Magnetization steps of spins 1/2 on a 12-site fragment of the body-centred cubic lattice

All 12 sites have spin s = 1/2. H = Σ J Sᵢ·Sⱼ over 15 bonds:
J = 1 on 1–3, 1–4, 1–5, 2–4, 2–5, 3–6, 3–7, 4–8, 6–9, 6–10, 7–10, 8–9, 8–11, 9–12, 11–12
Bound the lowest energy E(S) of each total spin. With M the total Sᶻ, which M are provably the ground state's in H − hM?

Bounds on E(S) are rounded outwards (lower ones down, upper ones up), and the largest ε is rounded up. Gaps, steps and percentages come from the printed numbers.

The polarized state has E(6) = 15×0.25 = 3.75. A magnon Σ uᵢS⁻ᵢ lowers this by ε if εuᵢ = Σⱼ J sⱼ(uᵢ − uⱼ). Here Σⱼ J sⱼ is 1.5 on {1,3,4,6,8,9} and 1 on {2,5,7,10,11,12}, which leads to ε(ε − 1)³(ε − 3/2)²(ε² − (5/2)ε + 1/2)²(ε² − 4ε + 7/2) = 0. The largest ε is the top root of ε² − 4ε + 7/2, just under 2.7072. Magnons are bosons whose hard cores and SᶻSᶻ repulsion (J > 0) only raise the energy, so E(6 − k) ≥ 3.75 − 2.7072k, and ε is the saturation field.

For S = 4, split H − 3M into solvable pieces, whose minima add up to a lower bound. S(A) sums the spins on the sites A, and a ⊗ b → c gives the sizes of two spins and of their sum. M′ is a piece's own M:
  S₁·S₃ − M′ is least at 1/2 ⊗ 1/2 → 0: −0.75 − 1×0 = −0.75; likewise S₄·S₈ and S₆·S₉
  S(1,2)·S(4,5) − 2M′ is least at 1 ⊗ 1 → 1: −1 − 2×1 = −3; likewise S(3,10)·S(6,7) and S(8,12)·S(9,11)
The pieces' fields total 2 + 1 = 3 on 1, 3, 4, 6, 8, 9; 2 on 2, 5, 7, 10, 11, 12. The field missing on single spins costs at most 6×1×(1/2) = 3. The sum is −3×0.75 − 3×3 − 3 = −14.25, so at M = S, E(S) ≥ −14.25 + 3S.

A moment bound minimizes ⟨H⟩ requiring only ⟨O†O⟩ ≥ 0 for spin polynomials O of a given degree (at degree 3, scalars and vectors on connected sites), and that S² acts as S(S+1) in the moments used. From degree 2 it also uses two facts about a sector's lowest state: ⟨[H, Sᵢ·Sⱼ×Sₖ]⟩ = 0, and ⟨[O, [H, O]]⟩ ≥ 0 for O = Σ c Sᵢ·Sⱼ. At S = 4 the sizes are 14 (<0.1 s), 284 (0.4 s) and 642 (0.8 s) moments. Certified bounds on E(S), with the pieces retuned for each S:
S | multiplets | magnons ≥ | pieces ≥ | degree 1 ≥ | degree 2 ≥ | degree 3 ≥ | trial ≤
5 | 11 | 1.042 | 0.750 | −5.330 | 1.042 | 1.042 | 1.043
4 | 54 | −1.665 | −2.250 | −7.324 | −1.412 | −1.368 | −1.354
3 | 154 | −4.372 | −4.500 | −8.904 | −3.335 | −3.260 | −3.218
2 | 275 | −7.079 | −5.750 | −10.081 | −4.783 | −4.683 | −4.609
1 | 297 | −9.786 | −6.750 | −10.861 | −5.811 | −5.721 | −5.686
0 | 132 | −12.494 | −6.750 | −11.251 | −6.320 | −6.315 | −6.313

Relative to the spectrum's width, about 3.75 + 6.313 = 10.063, the worst gaps to the trial energies are 61% for magnons (at S = 0), 13% for pieces (at S = 3), 63% for degree 1 (at S = 5), 1.7% for degree 2 (at S = 2) and 0.74% for degree 3 (at S = 2).

M = S is lowest wherever its trial energy − hS is below the lower bound − hS′ of every other spin S′. That proves these steps below saturation:
  M = 0 between h = 0 and −5.721 + 6.313 = 0.592
  M = 1 between h = −5.686 + 6.315 = 0.629 and −4.683 + 5.686 = 1.003
  M = 2 between h = −4.609 + 5.721 = 1.112 and −3.26 + 4.609 = 1.349
  M = 3 between h = −3.218 + 4.683 = 1.465 and −1.368 + 3.218 = 1.85
  M = 4 between h = −1.354 + 3.26 = 1.906 and 1.042 + 1.354 = 2.396
  M = 5 between h = 1.043 + 1.368 = 2.411 and 3.75 − 1.043 = 2.707
The widest of these, at M = 0, spans 22% of the saturation field. The graph is bipartite, so Lieb–Mattis gives S = 0 at h = 0 without any numerics.